Five s and d bosons between the U(5), O(6) and SU(3) limits: the lowest L = 0 level

In the interacting boson model of a nucleus, five bosons occupy one s and five d states. With n_d the number of d bosons, d̃_m = (−1)^m d_(−m) and T_k = [d† × d̃] coupled to rank k,
H = 25 n_d − Q·Q, Q = d†s + s†d̃ − 0.4 (√7/2) T₂,
in units of the quadrupole strength. Bound E, the lowest energy with angular momentum L = 0.

After allowing for any numerical error, bounds are rounded outwards (lower ones down, upper ones up), and gaps come from the printed numbers. In the pair matrices, diagonal elements are rounded down, and the others away from zero.

Q = 0.6 Q′ + 0.4 Q″ mixes generators of O(6) and SU(3), so Q·Q = 0.6 Q′·Q′ + 0.4 Q″·Q″ − 0.42 T₂·T₂. In the labels σ of O(6) and τ of O(5), Q′·Q′ = σ(σ + 4) − τ(τ + 3), while Q″·Q″ = C/2 − 3L(L + 1)/8 with the SU(3) Casimir C = λ² + μ² + λμ + 3λ + 3μ, and T₂·T₂ = [4n_d(n_d + 5) − 4τ(τ + 3) + L(L + 1)]/14. So at L = 0, H = f − 0.6 σ(σ + 4) − 0.2 C, with f = 25.6 n_d + 0.12 n_d² + 0.48 τ(τ + 3), and E is at least the sum of the parts' minima. This L allows τ = 0, 3 with n_d = τ, τ + 2, …, and f is least at n_d = 0, τ = 0. With σ ≤ 5 and C ≤ 10·13 (at λ = 10, μ = 0), E ≥ 0 − 27 − 26 ≥ −53.00. The first two parts both conserve τ, and together are tridiagonal in n_d, since σ(σ + 4) = 5·9 − P†P with P = d̃·d̃ − s². At τ = 0 the diagonal is (−15, 34.28, 94.12) and the off-diagonal −0.6·(√200, √168), with no eigenvalue below −16.44. Next, τ = 3 has none below 60.47. So E ≥ −16.44 − 26 ≥ −42.44.

H is also a sum over 10 pairs, once one-body terms are shared among 4 partners. On the pair states (s², d²) of spin 0, (sd, d²) of spin 2 and d² of spin 4, the pair Hamiltonian, rounded so that its lowest eigenvalues can only fall, is [−2.5, −4.4722; −4.4722, 11.3], [2.68, 1.4967; 1.4967, 11.98] and 11.7, with lowest eigenvalues ≥ −3.8226, 2.445 and 11.7. So E ≥ 10·(−3.8226) ≥ −38.23. Fixing ⟨L·L⟩ = 0 gives −32.47. That optimum is no state, since its unrounded moments give ⟨T₃·T₃⟩ ≈ −0.36.

Squares of one-body operators can't be negative, so they can be subtracted from H first, as can any multiple of L·L, which vanishes in this sector. The best choice, rounded, is O₁†·O₁ + 0.24 T₃·T₃ + 1.18 L·L, with O₁ = −0.28 d†s + 1.67 s†d̃ + 0.14 (√7/2) T₂. The pair matrices become [−2.696, −2.381; −2.381, 20.9438], [−2.8451, 1.1326; 1.1326, 13.5711] and −2.9272, with lowest eigenvalues ≥ −2.9335, −2.9229 and −2.9272. So E ≥ 10·(−2.9335) ≥ −29.34. Unrounded, the bound is −29.33. Reoptimized, it falls to −30.55 without the squares of rank 2, while any other one kind can be left out to these digits.

The lowest L = 0 states of the three symmetry limits, and diagonalization (30 states), give upper bounds. The relaxations' moments are uncertified.
source | bound on E | ⟨n_d⟩ | ⟨n_d²⟩ | ⟨Q·Q⟩
U(5) vibrator | ≤ −24.99 | 0 | 0 | 25.00
O(6) γ-soft rotor | ≤ −4.34 | 1.67 | 4.33 | 46.01
SU(3) rotor | ≤ 28.61 | 2.96 | 10.16 | 45.47
diagonalization | ≤ −29.25 | 0.17 | 0.36 | 33.57
with squares (40 ms) | ≥ −29.33 | 0.18 | 0.38 | 33.85
pairs and L·L (20 ms) | ≥ −32.47 | 0.24 | 1.21 | 38.50
So −29.33 ≤ E ≤ −29.25, with the lower bound from the unrounded squares, which aren't printed. Relative to the quadrupole energy 33.57, the gaps are 71% for the separate Casimirs, 39% for the tridiagonal bound, 9.6% for pairs with ⟨L·L⟩ fixed and 0.24% with squares.

Two lower bounds and the upper bound, for even L up to 8:
L | tridiagonal | with squares | E ≤
0 | −42.44 | −29.33 | −29.25
2 | −18.18 | −22.13 | −7.85
4 | 10.03 | −4.96 | 17.66
6 | 42.03 | 24.60 | 47.11
8 | 77.72 | 65.36 | 80.28
E(2) − E(0) lies between 11.07 and 21.48, and the ratio [E(4) − E(0)]/[E(2) − E(0)] between 1.83 and 4.24.